Energy bounds for the spin-1 Heisenberg chain with bonds from the substitution A → ABAB, B → A

An infinite chain has spins Sₙ of length 1 (ħ = 1). A bond of type A adds Sₙ·Sₙ₊₁ to H, and one of type B adds 0.75 Sₙ·Sₙ₊₁. The letters are those of the infinite word that A → ABAB, B → A generates. Bound the ground-state energy per site, e.

Bounds are rounded outwards (lower ones down, upper ones up). Gaps come from the printed bounds.

The word begins ABABAABABAABABABABAABABA. The letter counts transform by [[2, 1], [2, 0]], with leading eigenvalue 1 + √3, so A and B have frequencies √3/3 and (3 − √3)/3. Counting longer words in the substituted ones gives theirs likewise. Share each term equally among the windows of three spins that hold it. H is the sum of the windows' operators, so e is at least the mean of their lowest levels.

bonds | frequency | operator | lowest level
AA | (−3 + 2√3)/3 | 0.5 S₁·S₂ + 0.5 S₂·S₃ | −1.5
AB | (3 − √3)/3 | 0.5 S₁·S₂ + 0.375 S₂·S₃ | −1.3200
BA | (3 − √3)/3 | 0.375 S₁·S₂ + 0.5 S₂·S₃ | −1.3200

So e ≥ −1.3479.

On five spins equal shares give −1.3102. Shares may depend on the word, if they still add up along the chain. These optimized and rounded ones do better:

bonds | frequency | operator | lowest level
AABA | (−3 + 2√3)/3 | 0.25 S₁·S₂ + 0.4 S₂·S₃ + 0.25 S₃·S₄ + 0.15 S₄·S₅ | −1.5144
ABAA | (−3 + 2√3)/3 | 0.15 S₁·S₂ + 0.3 S₂·S₃ + 0.4 S₃·S₄ + 0.25 S₄·S₅ | −1.5832
ABAB | 2 − √3 | 0.15 S₁·S₂ + 0.25 S₂·S₃ + 0.35 S₃·S₄ + 0.15 S₄·S₅ | −1.2983
BAAB | (−3 + 2√3)/3 | 0.1 S₁·S₂ + 0.2 S₂·S₃ + 0.2 S₃·S₄ + 0.1 S₄·S₅ | −0.8619
BABA | 2 − √3 | 0.15 S₁·S₂ + 0.35 S₂·S₃ + 0.2 S₃·S₄ + 0.15 S₄·S₅ | −1.2346

So e ≥ −1.2913.

From above, cut the chain into blocks in symmetrized ground states, so that cut bonds average to zero. For example, open blocks have ground energies −2.000 for A, −1.500 for B, −4.213 for AAB, −4.382 for ABA and −3.792 for BAB. Optimized cuts give e ≤ −0.922 for blocks of up to 2 spins, −1.059 for 4, −1.115 for 6, −1.156 for 8 and −1.176 for 10. With up to six, the main blocks are ABABA (39% of the spins), AABAB (17%) and BABAA (15%). After 7 substitutions A and B become blocks of 1552 and 568 spins that tile the chain with the frequencies of A and B. On them, matrix-product states of bond dimension 16 have energies of at most −1951.12 and −713.17, so the mean energy over the mean length gives e ≤ −1.256.

In the optimized lower bounds below, each window may pass to the next any operator on their common spins, which can beat the shares printed above. A gap is the distance to −1.256, as a fraction of |e| ≈ 1.256.

spins | words | equal shares | gap | optimized | gap | time
3 | 3 | −1.3479 | 7.3% | −1.3479 | 7.3% | 0.1 s
4 | 4 | −1.391 | 11% | −1.346 | 7.2% | 0.3 s
5 | 5 | −1.3102 | 4.3% | −1.290 | 2.7% | 0.7 s
6 | 6 | −1.325 | 5.5% | −1.287 | 2.5% | 3 s

Hence −1.287 ≤ e ≤ −1.256. The lower bound comes from the optimized windows of six spins in this table, by a separate certificate that is not printed.